# Aronszajn's intermediate Hamiltonians, which keep a few squares of a positive perturbation: 6 electrons in 4 orbitals of diaminocarbene

Diaminocarbene (CH₄N₂, SMILES N[C]N, with its heavy atoms numbered from the left). Bond lengths in Å: N1–C, C–N3 1.33. We keep 6 electrons in 4 delocalized RHF/cc-pVDZ orbitals, named by their main parts, and freeze the other 18. Filled in the mean field: 1 = π(N1–C) + π(C–N3), 2 = sp(C), 3 = π(N1–C) − π(C–N3). Empty: 4 = π*(N1–C–N3). The exchange integrals (pq|pq) listed below are rounded up, to keep the repulsion positive.

H = Σ h_pq E_pq + ½ Σ (pq|rs) (E_pq E_rs − δ_qr E_ps), where E_pq = a†_p↑ a_q↑ + a†_p↓ a_q↓. It is defined by these rounded integrals, in millihartree, with h_pq = h_qp and (pq|rs) = (qp|rs) = (rs|pq). Any others are zero.
h11 = −2273, h22 = −2290, h33 = −2087, h44 = −2070, h14 = 147
(11|11) = 417, (11|22) = 344, (11|33) = 418, (11|44) = 416, (22|22) = 628, (22|33) = 297, (22|44) = 499, (33|33) = 441, (33|44) = 376, (44|44) = 541
(12|12) = 13, (13|13) = 172, (14|14) = 79, (23|23) = 2, (24|24) = 62, (34|34) = 63
(11|14) = 13, (22|14) = −97, (33|14) = 53, (44|14) = −75
(12|24) = −26, (13|34) = 97

Proved bounds are rounded outwards, and the gaps between them come from the printed numbers. Means, estimates and other approximate numbers below are rounded one at a time, so a list of them can miss its exact total in the last digit, and one that shows as zero may just be small.

Let E be the lowest energy of 6 electrons in a singlet. The plan is to write H = B + V, where B's spectrum is known and V is positive, and then to keep just enough of V. We use the whole space to decide what to keep. But the proof needs V's action on only a few states, so it also works when there are infinitely many, provided that B has only finitely many levels, and no continuum, below E. Write n1 = E_11, T12 = E_12 + E_21 and so on.

## A trial state

H is small enough to diagonalize numerically, so we use the ground state and its energy to choose a short trial state, allowing up to nine configurations and 30 determinants in all. For an upper bound, mix these configurations, where |↑22↓⟩ means a†_1↑ a†_2↑ a†_2↓ a†_3↑ a†_3↓ a†_4↓ acting on the vacuum, and so on:
φ1 = |2220⟩
φ2 = |0222⟩
φ3 = |2022⟩
φ4 = |2202⟩
φ5 = |↑22↓⟩ − |↓22↑⟩
The determinant |2220⟩ has the energy −2·2273 − 2·2290 − 2·2087 + 417 + 628 + 441 + 4·344 + 4·418 + 4·297 − 2·13 − 2·172 − 2·2 = −7952. By the Slater–Condon rules, the lower triangle of ⟨φi|H + 7952|φj⟩ is
φ1: 0
φ2: 79, 1102
φ3: 62, 13, 703
φ4: 63, 172, 2, 1000
φ5: 2, −174, 52, −194, 1134
Take ψ = 50 φ1 − 3 φ2 − 4 φ3 − 3 φ4 − φ5. Then ⟨ψ|H + 7952|ψ⟩ = −34636 and ⟨ψ|ψ⟩ = 2536, so E ≤ −7952 − 34636/2536 ≤ −7965.6.

## Choosing the solvable part

Taking V to be the whole repulsion would leave a lowest energy of about −13454, which is far too low. So put only the repulsion of the density's fluctuation into V. That is ½ Σ (pq|rs) δE_pq δE_rs, with each δE measured from its mean in φ1, and an exact Cholesky factorization shows that it is a sum of squares. What it leaves of H is
−7208 − 255.5 n1 − 104.5 n2 − 114 n3 + 139.5 n4 + 80.5 T14
Squaring a_p ± a_q and its adjoint bounds each ±T_pq by n_p + n_q, by 4 − n_p − n_q, and so by 2. Use the first if φ1 has fewer than two electrons in p and q, the second if it has more, and otherwise 2. Putting those squares into V too leaves
B = −7369 − 255.5 n1 − 104.5 n2 − 114 n3 + 139.5 n4

From here on, measure energies from −7952, so that the upper bound from ψ is −13.6. With the occupations written in a row, the lowest of B's 10 singlet levels are
−365 for 2220, −121 for 2121, −111.5 for 2211, 30 for 1221, 123 for 2022, 132.5 for 2112
Each square that we keep will have rank one, so adding it to B can lift only one level past a given energy. So a tight bound needs a square for each level of B below E. If no level lies between E and the energy of ψ, that is three squares.

## Keeping one square

Since V = H − B is positive, the Cauchy–Schwarz inequality gives V ≥ V|ψ⟩⟨ψ|V/⟨ψ|V|ψ⟩. More generally, for several states u,
V ≥ Σ V|u_j⟩ (S⁻¹)_jk ⟨u_k|V, with S_jk = ⟨u_j|V|u_k⟩,
because the difference is (1 − R)† V (1 − R), for R = Σ |u_j⟩ (S⁻¹)_jk ⟨u_k|V. Call B plus the right-hand side H′. It acts on each u just as H does, so it is best to start with a good trial state.
For the normalized ψ, V has a mean of about 343, and Vψ has a length of about 351, with 99% of its weight on 2220, leaving out any smaller parts.

The lowest levels of H′ are now about −121.0, −111.5 and −14.0. In its lowest state, the part of V that has been left out has a mean of about 449.0.

## The second square

Let w be the lowest state of H′, normalized, and V′ the part of V that is left out. Adding a state χ to the u raises the energy of w by ⟨χ|V′|w⟩²/⟨χ|V′|χ⟩, but the lowest level can't rise past the present second one. For each new square, we evaluate that formula for every configuration of up to six determinants that the u don't already span. The leading candidates are those in the top three, either by that formula or by their weight in w. Here are the leading candidates out of 10 configurations, with computed values.

|2220⟩: weight 0.000 in w, raises its energy by 0.0, new lowest level −121.0
|22↑↓⟩ − |22↓↑⟩: weight 0.000 in w, raises its energy by 0.0, new lowest level −121.0
|2↑2↓⟩ − |2↓2↑⟩: weight 1.000 in w, raises its energy by 449.0, new lowest level −111.5
|↑↓22⟩ − |↓↑22⟩: weight 0.000 in w, raises its energy by 5.2, new lowest level −118.6

Take χ1 = |2↑2↓⟩ − |2↓2↑⟩. For the normalized χ1, V has a mean of about 449, and Vχ1 has a length of about 452, with 99% of its weight on 2121, leaving out any smaller parts.

The lowest levels of H′ are now about −111.5, −14.0 and 30.0. In its lowest state, the part of V that has been left out has a mean of about 559.5.

## The third square

|2220⟩: weight 0.000 in w, raises its energy by 0.0, new lowest level −111.5
|22↑↓⟩ − |22↓↑⟩: weight 1.000 in w, raises its energy by 559.5, new lowest level −14.0
|2202⟩: weight 0.000 in w, raises its energy by 0.0, new lowest level −111.5
|↑2↓2⟩ − |↓2↑2⟩: weight 0.000 in w, raises its energy by 54.0, new lowest level −95.8

Take χ2 = |22↑↓⟩ − |22↓↑⟩. For the normalized χ2, V has a mean of about 560, and Vχ2 has a length of about 603, with 86% of its weight on 2211 and 14% on 1212, leaving out any smaller parts.

The lowest levels of H′ are now about −14.0, 30.0 and 124.9. In its lowest state, the part of V that has been left out has a mean of about 2.0.
The lowest level is now within about 12% of the upper bound, which is our rule for stopping.

## Proving the bound

Completing squares in two different orders shows that the number of levels of H′ below L is the number of levels of B below L, less the number of negative eigenvalues of the Weinstein–Aronszajn matrix
W_jk = S_jk + ⟨u_j|V (B − L)⁻¹ V|u_k⟩.
Take L = −14, which has three levels of B below it. With the states as written, and not normalized, the lower triangle of W is about
ψ: −9.00
χ1: 0, −2854
χ2: 0, 0, −4965
Gaussian elimination in exact arithmetic, on the unrounded matrix, gives pivots of about −9.0, −2854 and −4965, of which three are negative. So H′ has no level below L, and E ≥ −7952 − 14 = −7966.

## Result

So −7966.0 ≤ E ≤ −7965.6 is proved for this Hamiltonian. The window is 0.4 millihartree wide, against the 13.6 by which the upper bound lies below the mean-field determinant. Diagonalizing in floating point gives E ≈ −7965.7, which isn't part of the proof.

# The same method for one C–N σ bond and one N–H σ bond of aminoacetonitrile with its N1–H6 bond stretched to 2.40 Å

Aminoacetonitrile (C₂H₄N₂, SMILES NCC#N, with its heavy atoms numbered from the left), with its N1–H6 bond stretched from 1.01 to 2.40 Å. Bond lengths in Å: N1–C2 1.46. We keep 4 electrons in 4 localized RHF/6-31G orbitals, and freeze the other 26. Filled in the mean field: 1 = σ(N1–C2), 2 = σ(N1–H6). Empty: 3 = σ*(N1–H6), 4 = σ*(N1–C2). The exchange integrals (pq|pq) listed below are rounded up, to keep the repulsion positive.

H = Σ h_pq E_pq + ½ Σ (pq|rs) (E_pq E_rs − δ_qr E_ps), where E_pq = a†_p↑ a_q↑ + a†_p↓ a_q↓. It is defined by these rounded integrals, in millihartree, with h_pq = h_qp and (pq|rs) = (qp|rs) = (rs|pq). Any others are zero.
h11 = −2322, h22 = −1485, h33 = −1433, h44 = −1295, h12 = −31, h13 = −15, h14 = −182, h23 = −331, h24 = −20, h34 = −19
(11|11) = 731, (11|22) = 361, (11|33) = 390, (11|44) = 664, (22|22) = 419, (22|33) = 442, (22|44) = 343, (33|33) = 488, (33|44) = 375, (44|44) = 657
(12|12) = 22, (13|13) = 22, (14|14) = 171, (23|23) = 198, (24|24) = 13, (34|34) = 19
(11|12) = −2, (11|13) = −5, (11|14) = 48, (11|23) = 168, (11|24) = 18, (11|34) = −8, (22|12) = 15, (22|13) = 12, (22|14) = 72, (22|23) = 15, (22|24) = −4, (33|12) = 12, (33|13) = 9, (33|14) = 91, (33|23) = 18, (33|24) = −6, (33|34) = −3, (44|12) = −6, (44|13) = −7, (44|14) = 20, (44|23) = 159, (44|24) = 16, (44|34) = −11
(12|13) = 21, (12|14) = 13, (12|23) = 5, (12|24) = 11, (12|34) = 16, (13|14) = 4, (13|24) = 13, (13|34) = 17, (14|23) = 63, (14|24) = −10, (14|34) = −9, (23|24) = 6, (23|34) = −13, (24|34) = 13

Let E be the lowest energy of 4 electrons in a singlet.

## A trial state

H is small enough to diagonalize numerically, so we use the ground state and its energy to choose a short trial state, allowing up to nine configurations and 30 determinants in all. For an upper bound, mix these configurations, where |20↑↓⟩ means a†_1↑ a†_1↓ a†_3↑ a†_4↓ acting on the vacuum, and so on:
φ1 = |2200⟩
φ2 = |2020⟩
φ3 = |0202⟩
φ4 = |0022⟩
φ5 = |↑↓↑↓⟩ − |↑↓↓↑⟩ − |↓↑↑↓⟩ + |↓↑↓↑⟩
φ6 = |20↑↓⟩ − |20↓↑⟩
φ7 = |↑02↓⟩ − |↓02↑⟩
φ8 = |↑↓02⟩ − |↓↑02⟩
φ9 = |↑0↓2⟩ − |↓0↑2⟩
The determinant |2200⟩ has the energy −2·2322 − 2·1485 + 731 + 419 + 4·361 − 2·22 = −5064. By the Slater–Condon rules, the lower triangle of ⟨φi|H + 5064|φj⟩ is
φ1: 0
φ2: 198, 289
φ3: 171, 0, 1926
φ4: 0, 171, 198, 2215
φ5: −152, −62, −62, −152, 3772
φ6: 12, −84, 0, −8, −88, 1464
φ7: 0, 62, 0, 6, −18, 0, 2786
φ8: 20, 0, −36, 0, −172, −62, 26, 3074
φ9: 0, 18, 10, −22, −94, 114, 98, 326, 3352
Take ψ = 200 φ1 − 101 φ2 − 17 φ3 + 9 φ4 + 6 φ5 − 6 φ6 + 2 φ7 − φ8 + φ9. Then ⟨ψ|H + 5064|ψ⟩ = −6100514 and ⟨ψ|ψ⟩ = 50799, so E ≤ −5064 − 6100514/50799 ≤ −5184.0.

## Choosing the solvable part

Taking V to be the whole repulsion would leave a lowest energy of about −8291, which is far too low. So put only the repulsion of the density's fluctuation into V. That is ½ Σ (pq|rs) δE_pq δE_rs, with each δE measured from its mean in φ1, and an exact Cholesky factorization shows that it is a sum of squares. What it leaves of H is
−3744 − 611 n1 − 251 n2 − 132.5 n3 + 289 n4 − 6.5 T12 − T13 + 10 T14 + 1.5 T23 + 2 T24 − 33 T34
Squaring a_p ± a_q and its adjoint bounds each ±T_pq by n_p + n_q, by 4 − n_p − n_q, and so by 2. Use the first if φ1 has fewer than two electrons in p and q, the second if it has more, and otherwise 2. Putting those squares into V too leaves
B = −3799 − 604.5 n1 − 244.5 n2 − 165.5 n3 + 256 n4

From here on, measure energies from −5064, so that the upper bound from ψ is −120.0. With the occupations written in a row, the lowest of B's 20 singlet levels are
−433 for 2200, −354 for 2110, −275 for 2020, 6 for 1210, 67.5 for 2101, 85 for 1120
Each square that we keep will have rank one, so adding it to B can lift only one level past a given energy. So a tight bound needs a square for each level of B below E. If no level lies between E and the energy of ψ, that is three squares.

## Keeping one square

For the normalized ψ, V has a mean of about 265, and Vψ has a length of about 316, with 77% of its weight on 2200, 12% on 0202, 4.8% on 2020 and 4.2% on 0022, leaving out any smaller parts.

The lowest levels of H′ are now about −354.0, −292.4 and −120.9. In its lowest state, the part of V that has been left out has a mean of about 685.0.

## The second square

Here are the leading candidates out of 20 configurations, with computed values.

|2200⟩: weight 0.000 in w, raises its energy by 0.0, new lowest level −354.0
|2↑↓0⟩ − |2↓↑0⟩: weight 1.000 in w, raises its energy by 685.0, new lowest level −292.4
|2020⟩: weight 0.000 in w, raises its energy by 0.1, new lowest level −354.0
|↑20↓⟩ − |↓20↑⟩: weight 0.000 in w, raises its energy by 17.9, new lowest level −344.9
|0↑↓2⟩ − |0↓↑2⟩: weight 0.000 in w, raises its energy by 32.9, new lowest level −333.0

Take χ1 = |2↑↓0⟩ − |2↓↑0⟩. For the normalized χ1, V has a mean of about 685, and Vχ1 has a length of about 726, with 89% of its weight on 2110, 5.5% on 0112, 2.4% on 1021 and 2.3% on 1201, leaving out any smaller parts.

The lowest levels of H′ are now about −292.4, −121.0 and 6.3. In its lowest state, the part of V that has been left out has a mean of about 681.7.

## The third square

|2200⟩: weight 0.199 in w, raises its energy by 657.1, new lowest level −121.0
|2020⟩: weight 0.800 in w, raises its energy by 681.2, new lowest level −121.0
|0202⟩: weight 0.000 in w, raises its energy by 3.1, new lowest level −290.3
|0022⟩: weight 0.000 in w, raises its energy by 38.4, new lowest level −267.0

Take χ2 = |2020⟩. For the normalized χ2, V has a mean of about 564, and Vχ2 has a length of about 638, with 78% of its weight on 2020, 9.6% on 2200, 7.2% on 0022 and 3.2% on 1111, leaving out any smaller parts.

The lowest levels of H′ are now about −121.0, 6.2 and 63.7. In its lowest state, the part of V that has been left out has a mean of about 2.0.
The lowest level is now within about 12% of the upper bound, which is our rule for stopping.

## Proving the bound

Take L = −121, which has three levels of B below it. With the states as written, and not normalized, the lower triangle of W is about
ψ: −3129
χ1: 1545, −2517
χ2: −84.0, 1.04, −1567
Gaussian elimination in exact arithmetic, on the unrounded matrix, gives pivots of about −3129, −1754 and −1564, of which three are negative. So H′ has no level below L, and E ≥ −5064 − 121 = −5185.

## Result

So −5185.0 ≤ E ≤ −5184.0 is proved for this Hamiltonian. The window is 1.0 millihartree wide, against the 120 by which the upper bound lies below the mean-field determinant. Diagonalizing in floating point gives E ≈ −5184.4, which isn't part of the proof.

# The same method for 6 electrons in 5 orbitals of methyl hydroperoxide with its C–O2–O3–H7 dihedral at 0°

Methyl hydroperoxide (CH₄O₂, SMILES COO, with its heavy atoms numbered from the left), turned about its O2–O3 bond so that the dihedral C–O2–O3–H7 is 0° (from 180°). Bond lengths in Å: C–O2 1.40; O2–O3 1.43. We keep 6 electrons in 5 localized RHF/cc-pVDZ orbitals, and freeze the other 20. Filled in the mean field: 1 = σ(C–O2), 2 = σ(O2–O3), 3 = p(O3). Empty: 4 = σ*(O2–O3), 5 = σ*(C–O2). The exchange integrals (pq|pq) listed below are rounded up, to keep the repulsion positive.

H = Σ h_pq E_pq + ½ Σ (pq|rs) (E_pq E_rs − δ_qr E_ps), where E_pq = a†_p↑ a_q↑ + a†_p↓ a_q↓. It is defined by these rounded integrals, in units of 5 millihartree, with h_pq = h_qp and (pq|rs) = (qp|rs) = (rs|pq). Any others are zero.
h11 = −692, h22 = −737, h33 = −608, h44 = −591, h55 = −415, h12 = −50, h14 = −23, h15 = 82, h24 = 7, h25 = −3, h45 = 12
(11|11) = 170, (11|22) = 102, (11|33) = 61, (11|44) = 104, (11|55) = 139, (22|22) = 148, (22|33) = 114, (22|44) = 140, (22|55) = 87, (33|33) = 157, (33|44) = 115, (33|55) = 55, (44|44) = 143, (44|55) = 89, (55|55) = 131
(12|12) = 6, (14|14) = 6, (15|15) = 36, (23|23) = 6, (24|24) = 45, (25|25) = 4, (34|34) = 6, (45|45) = 4
(11|12) = 2, (11|14) = 2, (11|15) = −22, (11|24) = 32, (11|25) = −4, (11|45) = 2, (22|12) = 9, (22|14) = 7, (22|15) = −23, (22|24) = 1, (22|25) = 2, (22|45) = −1, (33|12) = 4, (33|14) = 4, (33|15) = −7, (33|24) = −36, (33|25) = 3, (33|45) = −2, (44|12) = 6, (44|14) = 5, (44|15) = −27, (44|24) = 2, (44|25) = 3, (44|45) = 1, (55|12) = −1, (55|15) = −6, (55|24) = 25, (55|25) = −4, (55|45) = 2
(12|14) = 5, (12|15) = −3, (12|24) = 1, (12|25) = −2, (12|45) = −4, (14|15) = −1, (14|25) = −3, (14|45) = −4, (15|24) = −14, (15|25) = −3, (15|45) = −2, (23|34) = −5, (24|25) = −1, (24|45) = 3, (25|45) = 3

Let E be the lowest energy of 6 electrons in a singlet.

## A trial state

H is small enough to diagonalize numerically, so we use the ground state and its energy to choose a short trial state, allowing up to nine configurations and 30 determinants in all. For an upper bound, mix these configurations, where |↑↓202⟩ means a†_1↑ a†_2↓ a†_3↑ a†_3↓ a†_5↑ a†_5↓ acting on the vacuum, and so on:
φ1 = |22200⟩
φ2 = |20220⟩
φ3 = |02202⟩
φ4 = |↑↑2↓↓⟩ − 2|↑↓2↑↓⟩ + |↑↓2↓↑⟩ + |↓↑2↑↓⟩ − 2|↓↑2↓↑⟩ + |↓↓2↑↑⟩
φ5 = |00222⟩
φ6 = |22020⟩
φ7 = |↑↓202⟩ − |↓↑202⟩
φ8 = |↑↓220⟩ − |↓↑220⟩
φ9 = |02220⟩
The determinant |22200⟩ has the energy −2·692 − 2·737 − 2·608 + 170 + 148 + 157 + 4·102 + 4·61 + 4·114 − 2·6 − 2·6 = −2515. By the Slater–Condon rules, the lower triangle of ⟨φi|H + 2515|φj⟩ is
φ1: 0
φ2: 45, 299
φ3: 36, 0, 435
φ4: −84, −60, −60, 4746
φ5: 0, 36, 45, −84, 734
φ6: 6, 6, 0, 0, 0, 206
φ7: 6, 0, −64, −72, 0, 0, 824
φ8: 0, −56, 0, −66, −6, 0, 8, 650
φ9: 6, 6, 4, 24, 4, 0, 0, −42, 453
Take ψ = 200 φ1 − 29 φ2 − 16 φ3 + 3 φ4 + 3 φ5 − 5 φ6 − 2 φ7 − 2 φ8 − 2 φ9. Then ⟨ψ|H + 2515|ψ⟩ = −452479 and ⟨ψ|ψ⟩ = 41259, so E ≤ −2515 − 452479/41259 ≤ −2525.96.

## Choosing the solvable part

Taking V to be the whole repulsion would leave a lowest energy of about −4134, which is far too low. So put only the repulsion of the density's fluctuation into V. That is ½ Σ (pq|rs) δE_pq δE_rs, with each δE measured from its mean in φ1, and an exact Cholesky factorization shows that it is a sum of squares. What it leaves of H is
−2058 − 135 n1 − 113.5 n2 − 28.5 n3 + 25 n4 + 59.5 n5 − 24 T12 − 5 T15 − 2 T24 + 9.5 T45
Squaring a_p ± a_q and its adjoint bounds each ±T_pq by n_p + n_q, by 4 − n_p − n_q, and so by 2. Use the first if φ1 has fewer than two electrons in p and q, the second if it has more, and otherwise 2. Putting those squares into V too leaves
B = −2168 − 111 n1 − 89.5 n2 − 28.5 n3 + 15.5 n4 + 50 n5

From here on, measure energies from −2515, so that the upper bound from ψ is −10.96. With the occupations written in a row, the lowest of B's 50 singlet levels are
−111 for 22200, −67 for 22110, −32.5 for 22101, −23 for 22020, −6 for 21210, 11.5 for 22011, 15.5 for 12210
Each square that we keep will have rank one, so adding it to B can lift only one level past a given energy. So a tight bound needs a square for each level of B below E. If no level lies between E and the energy of ψ, that is four squares.

## Keeping one square

For the normalized ψ, V has a mean of about 92.8, and Vψ has a length of about 102.2, with 93% of its weight on 22200, 3.2% on 02202 and 2.4% on 20220, leaving out any smaller parts.

The lowest levels of H′ are now about −67.00, −32.50 and −23.03. In its lowest state, the part of V that has been left out has a mean of about 141.00.

## The second square

Here are the leading candidates out of 50 configurations, with computed values.

|22200⟩: weight 0.000 in w, raises its energy by 0.00, new lowest level −67.00
|22↑↓0⟩ − |22↓↑0⟩: weight 1.000 in w, raises its energy by 141.00, new lowest level −32.98
|22↑0↓⟩ − |22↓0↑⟩: weight 0.000 in w, raises its energy by 1.02, new lowest level −66.85
|2↑↓20⟩ − |2↓↑20⟩: weight 0.000 in w, raises its energy by 10.16, new lowest level −63.48
|02↑↓2⟩ − |02↓↑2⟩: weight 0.000 in w, raises its energy by 5.45, new lowest level −63.96

Take χ1 = |22↑↓0⟩ − |22↓↑0⟩. For the normalized χ1, V has a mean of about 141.0, and Vχ1 has a length of about 155.4, with 82% of its weight on 22110, 7.7% on 21120, 5.4% on 02112 and 2.2% on 12111, leaving out any smaller parts.

The lowest levels of H′ are now about −32.98, −23.03 and −11.26. In its lowest state, the part of V that has been left out has a mean of about 186.42.

## The third square

|22↑0↓⟩ − |22↓0↑⟩: weight 0.980 in w, raises its energy by 186.33, new lowest level −23.03
|2↑↓20⟩ − |2↓↑20⟩: weight 0.000 in w, raises its energy by 0.03, new lowest level −32.97
|2↑↓↑↓⟩ − |2↑↓↓↑⟩ − |2↓↑↑↓⟩ + |2↓↑↓↑⟩: weight 0.000 in w, raises its energy by 10.55, new lowest level −29.81
2|2↑↑↓↓⟩ − |2↑↓↑↓⟩ − |2↑↓↓↑⟩ − |2↓↑↑↓⟩ − |2↓↑↓↑⟩ + 2|2↓↓↑↑⟩: weight 0.000 in w, raises its energy by 15.98, new lowest level −28.70
2|↑2↑↓↓⟩ − |↑2↓↑↓⟩ − |↑2↓↓↑⟩ − |↓2↑↑↓⟩ − |↓2↑↓↑⟩ + 2|↓2↓↑↑⟩: weight 0.000 in w, raises its energy by 0.04, new lowest level −32.97

Take χ2 = |22↑0↓⟩ − |22↓0↑⟩. For the normalized χ2, V has a mean of about 191.5, and Vχ2 has a length of about 214.4, with 80% of its weight on 22101, 14% on 21111 and 4.4% on 20121, leaving out any smaller parts.

The lowest levels of H′ are now about −23.03, −11.26 and −5.95. In its lowest state, the part of V that has been left out has a mean of about 229.12.

## The fourth square

|22200⟩: weight 0.002 in w, raises its energy by 7.03, new lowest level −20.25
|22020⟩: weight 0.998 in w, raises its energy by 229.12, new lowest level −11.26
|20220⟩: weight 0.000 in w, raises its energy by 0.21, new lowest level −22.95
|↑202↓⟩ − |↓202↑⟩: weight 0.000 in w, raises its energy by 7.90, new lowest level −20.29

Take χ3 = |22020⟩. For the normalized χ3, V has a mean of about 229.0, and Vχ3 has a length of about 238.4, with 92% of its weight on 22020, 4.1% on 12021 and 2.3% on 02022, leaving out any smaller parts.

The lowest levels of H′ are now about −11.26, −5.97 and 11.07. In its lowest state, the part of V that has been left out has a mean of about 2.30.
The lowest level is now within about 12% of the upper bound, which is our rule for stopping.

## Proving the bound

Take L = −11.27, which has four levels of B below it. With the states as written, and not normalized, the lower triangle of W is about
ψ: −551
χ1: 0, −351
χ2: 0, −282, −2895
χ3: 779, 0, 0, −4186
Gaussian elimination in exact arithmetic, on the unrounded matrix, gives pivots of about −551, −351, −2669 and −3086, of which four are negative. So H′ has no level below L, and E ≥ −2515 − 11.27 = −2526.27.

## Result

So −2526.27 ≤ E ≤ −2525.96 is proved for this Hamiltonian. The window is 0.31 wide (about 1.6 millihartree), against the 10.96 by which the upper bound lies below the mean-field determinant. Diagonalizing in floating point gives E ≈ −2526.07, which isn't part of the proof.